Rotational levels of ⁷⁵As³¹P up to J = 80

For the ¹Σ⁺ state of ⁷⁵As³¹P, let ρ = r/(2.024 Å) > 0 be the scaled bond length and z = 1 − 1/ρ. At rotational quantum number J, in cm⁻¹,

H_J = 0.1878(−d²/dρ² + J(J + 1)/ρ²) + V, V = 481800z² − 544000z³ − 937000z⁴ + 580000z⁵ + 34000000z⁶.

The constant B = 0.1878 belongs to the reduced mass 21.914 u. V was fitted to CCSD(T)/def2-TZVPP energies from 1.80 to 2.28 Å (rms error 3 cm⁻¹ about its unrounded minimum) and made to keep a single well outside that range; the rounded numbers define H_J.

Bound the lowest eigenvalue E(J) for J ≤ 80, and the rotational constant B₀ = 0.1878⟨1/ρ²⟩ of the J = 0 state. All claims are about this model, not about experiment.

Bounds, including the coefficients of linear ones, the range of B₀'s percentage change and any figure marked "at least", are rounded outwards (lower ones down, upper ones up). Gaps and percentages come from the printed numbers.

By Sturm's theorem V ≥ 392500z² for all z < 1. The right side is Kratzer's potential, 392500/ρ² − 785000/ρ + 392500. Its 1/ρ² term joins the centrifugal one, leaving a Coulomb problem at any J. With g = 392500/0.1878 = 2089989.35 and n = ½ + √(g + (J + ½)²),

E(J) ≥ 392500·(1 − g/n²).

At J = 0, n = 1446.179633 and E ≥ 271.4; at J = 80, n = 1448.419059 and E ≥ 1483.3. The curve 394000(z − 0.0004)² − 1, also under V and with its own g = 2097976.57, gives a lower bound β on the next level when n is raised by 1.

Trial functions ρ^p exp(−bρ) have rational moments. For J = 0 take p = 1598.85 and b = 1597, so that (3197.7 − k)⟨zᵏ⁺¹⟩ = (3.7 − 2k)⟨zᵏ⟩ + k⟨zᵏ⁻¹⟩ and ⟨z⟩ = 0.00116, ⟨z²⟩ = 0.000313438, ⟨z³⟩ = 6.95×10⁻⁷, ⟨z⁴⟩ = 2.94×10⁻⁷, ⟨z⁵⟩ = 4.74×10⁻¹⁰ and ⟨z⁶⟩ = 4.59×10⁻¹⁰. The kinetic energy is 0.1878·1597²/3196.7 = 149.832 and ⟨V⟩ = 151.014 − 0.378 − 0.275 + 0.0003 + 0.016. The sum ε, rounded up below, is an upper bound, and with the variance σ² Temple's lower bound is ε − σ²/(β − ε).

J | Kratzer's bound | p | b | ε | σ² | β | Temple's bound
0 | 271.4 | 1598.85 | 1597 | 300.21 | 53.8 | 813.1 | 300.10
20 | 350.1 | 1598.1 | 1596 | 378.92 | 54.0 | 891.7 | 378.80
40 | 578.8 | 1597.9 | 1595 | 607.39 | 54.1 | 1119.7 | 607.28
60 | 956.8 | 1594.1 | 1590 | 985.21 | 55.3 | 1496.6 | 985.09
80 | 1483.3 | 1595.9 | 1590 | 1511.64 | 54.8 | 2021.6 | 1511.53

At J = 80 the gap between the bounds, relative to the rotational energy 1211, is 2.3% with Kratzer's curve (200 ms) and 0.0091% with Temple's (60 ms, given β). Mixing in the powers ρ^(p−2) to ρ^(p+2) gives [1511.607434, 1511.607460], or 2.1×10⁻⁶% (7 ms, given β, p and b), and with ρ^(p−4) to ρ^(p+4) the gap is 8.3×10⁻⁸% (6 ms). Those nine functions give 300.178633 ≤ E(0) ≤ 300.178634, 378.884167 ≤ E(20) ≤ 378.884168, 607.358042 ≤ E(40) ≤ 607.358043, 985.170031 ≤ E(60) ≤ 985.170032 and 1511.607455 ≤ E(80) ≤ 1511.607456.

H_J is linear in λ = J(J + 1), so E is a minimum of linear functions and concave in λ. It lies above the chord from λ = 0 to 6480, and below the line given by the J = 0 trial function, whose ⟨1/ρ²⟩ is 3194²/(3197.7·3196.7). For all 81 values of J at once,

300.178 + 0.186948λ ≤ E(J) ≤ 300.21 + 0.187425λ.

At J = 40 (λ = 1640) this reads 606.77272 ≤ E ≤ 607.587. The chord loses 0.59 there, against 29 for Kratzer's curve.

B₀ is the slope at λ = 0, so it lies between the slopes of the chords on either side. The operator is just as well defined for the unphysical λ = ±¼. Thirteen functions give E ≥ 300.1317772605 at λ = −¼, E ≤ 300.1786335091 at 0 and E ≥ 300.2254897483 at ¼, so 0.187424956 ≤ B₀ ≤ 0.187424995. Zero-point motion thus changes the rotational constant of ⁷⁵As³¹P by −0.1998% to −0.1996%. Dunham's first-order estimate, with ω = 2√(0.1878·481800) and a₁ = −544000/481800 − 2, is B + 3B²(1 + a₁)/ω = 0.187425547, too high by at least 5.5×10⁻⁷.

Concavity also makes the rigid rotor E(0) + B₀λ an upper bound. Its certified excess, beside the usual centrifugal estimate (0.1878²/481800)λ², is:

J | excess | estimate
20 | [0.012946, 0.012965] | 0.0129129
40 | [0.197517, 0.197584] | 0.196885
60 | [0.98393, 0.98409] | 0.98059
80 | [3.08489, 3.08515] | 3.0738

At J = 80 the estimate is too low by at least 0.011.

Gaps and ratios use the printed bounds unless stated. Intermediate decimals and uncertified values are each rounded from full precision.